⁸¹Zr in the p1/2–g9/2 shell model with a surface delta force, spin 5/2

⁸¹Zr is modelled as two protons and three neutrons outside an inert ⁷⁶Sr core, in the finite basis of the orbits 1p1/2 and 0g9/2 at ε = 0 and 0.9 MeV. They interact only through the surface delta force −4πA δ(Ω₁₂), with all radial integrals set to 1 and A = 0.3 MeV for pairs of isospin 0 and 0.2 MeV for isospin 1. Bound E, the lowest of the 80 levels with spin I = 5/2 and either parity.

After allowing for any numerical error, bounds are rounded outwards (lower ones down, upper ones up). Gaps come from the printed numbers.

Diagonal elements of the interaction V, in MeV:
p1/2–p1/2, J = 0, 1: −0.20, −0.30
p1/2–g9/2, J = 4, 5: −0.60, −0.33 (T = 0) and 0, −0.18 (T = 1)
g9/2–g9/2, J = 0…9: −1.00, −0.77, −0.24, −0.34, −0.13, −0.27, −0.07, −0.30, −0.04, −0.54
Between J = 0 pairs in p1/2, g9/2, V ≈ [−0.20, −0.45; −0.45, −1.00].

Average over all determinants of protons (p1/2)², neutrons (p1/2)² (g9/2)¹. Pair counts times means of the unrounded V, isospin 0 then 1, are 3·(−0.300) + 3·(−0.200) for p1/2–p1/2 and 1·(−0.450) + 3·(−0.100) for p1/2–g9/2. With Σε = 0.9, this centroid, taken without regard to spin, is −1.35.

H is the sum over 10 pairs of V + (ε₁ + ε₂)/4, whose lowest eigenvalues, with their (J, T), are at least −0.856 (0⁺, 1), −0.662 (1⁺, 0), −0.376 (4⁻, 0) and −0.103 (5⁻, 0). So E ≥ 10·(−0.856) ≥ −8.56. By Sasaki's bound one pair state holds at most (5 − 1)/2 = 2 pairs, so filling the multiplets gives E ≥ 6·(−0.856) + 4·(−0.662) ≥ −7.79.

Minimizing ⟨H⟩ over two-body density matrices that obey necessary conditions gives a lower bound. Coupled to good angular momentum, the matrix has 18 entries, with ⟨I²⟩ = 35/4 (which fixes the spin only on average) and ⟨T²⟩ ≥ 3/4. D, Q and G require ⟨O†O⟩ ≥ 0 for O = aa, a†a† and a†a, and T1 and T2 require ⟨O†O + OO†⟩ ≥ 0 for a†a†a† and a†a†a, in blocks labelled by the rank, parity and isospin of O. Where a row's optimum clearly violates a block not yet imposed, one is named.
conditions | blocks, largest size | E ≥ | gap | violated eigenvalue | time
D | 14, 2 | −6.21 | 416% | G(1⁺, 0): −1.4 | 10 ms
DQ | 28, 2 | −6.21 | 416% | G(1⁺, 0): −1.4 | 20 ms
DG | 38, 2 | −3.08 | 155% | T2(3/2⁻, 1/2): −0.12 | 20 ms
DQG | 52, 2 | −3.08 | 155% | T2(3/2⁻, 1/2): −0.12 | 30 ms
+T1 | 93, 5 | −3.08 | 155% | T2(3/2⁻, 1/2): −0.12 | 60 ms
+T2 | 140, 16 | −2.75 | 128% | – | 0.1 s
From above, diagonalization in the better parity sector (440 states, 30 ms) gives −1.22. So −2.75 ≤ E ≤ −1.22 MeV, with the lower bound from the +T2 row, whose own certificate isn't printed. Gaps to that upper bound are shares of 1.20 MeV, the depth of V's lowest eigenvalue.

In the trial state, the DQG certificate's squares make up its gap of 1.86 MeV (G 86%, D 14%). Of its 24 G blocks, these matter most. Listed, from unrounded values, are the lowest eigenvalue at the DQ optimum, the MeV lost if the block is dropped, its squares' value in the trial state, and the main transitions in its leading square.
block | eigenvalue | loss | value | transitions
(5⁻, 0) | −0.52 | 0.41 | 0.37 | 83% g9/2→p1/2, 17% p1/2→g9/2
(1⁺, 0) | −1.38 | 0.22 | 0.16 | 84% p1/2→p1/2, 16% g9/2→g9/2
(4⁻, 0) | −0.52 | 0.19 | 0.18 | 97% g9/2→p1/2
(1⁺, 1) | −0.19 | 0.072 | 0.13 | 71% g9/2→g9/2, 29% p1/2→p1/2
(5⁺, 0) | −0.19 | 0.050 | 0.61 | 100% g9/2→g9/2
(3⁺, 0) | −0.12 | 0.042 | 0.14 | 100% g9/2→g9/2

The orbits' occupations (uncertified), and the number of pairs in the fullest J = 0 isotriplet:
optimum | p1/2 | g9/2 | pairs
DQ | 1.84 | 3.16 | 7.25
DQG | 2.60 | 2.40 | 2.36
+T1 | 2.60 | 2.40 | 2.36
+T2 | 3.07 | 1.93 | 2.50
diagonalization | 2.49 | 2.51 | 1.33

The lowest level of each of these spins, with the same H, has these two lower bounds and upper bound:
I | DQG | +T2 | E ≤
1/2 | −3.12 | −2.80 | −1.76
3/2 | −3.11 | −2.79 | −1.35
5/2 | −3.08 | −2.75 | −1.22
7/2 | −3.04 | −2.71 | −0.97
9/2 | −2.99 | −2.64 | −2.07
11/2 | −2.92 | −2.56 | −0.85
13/2 | −2.84 | −2.46 | −1.14
These figures can't order I = 1/2, 3/2, 5/2, 7/2, 11/2 or 13/2 against I = 9/2. A mixture of the I = 1/2 and 9/2 trial states has the same ⟨I²⟩ as I = 5/2 and an energy of at most −1.86, so no further positivity condition could lift that spin's bound above that energy.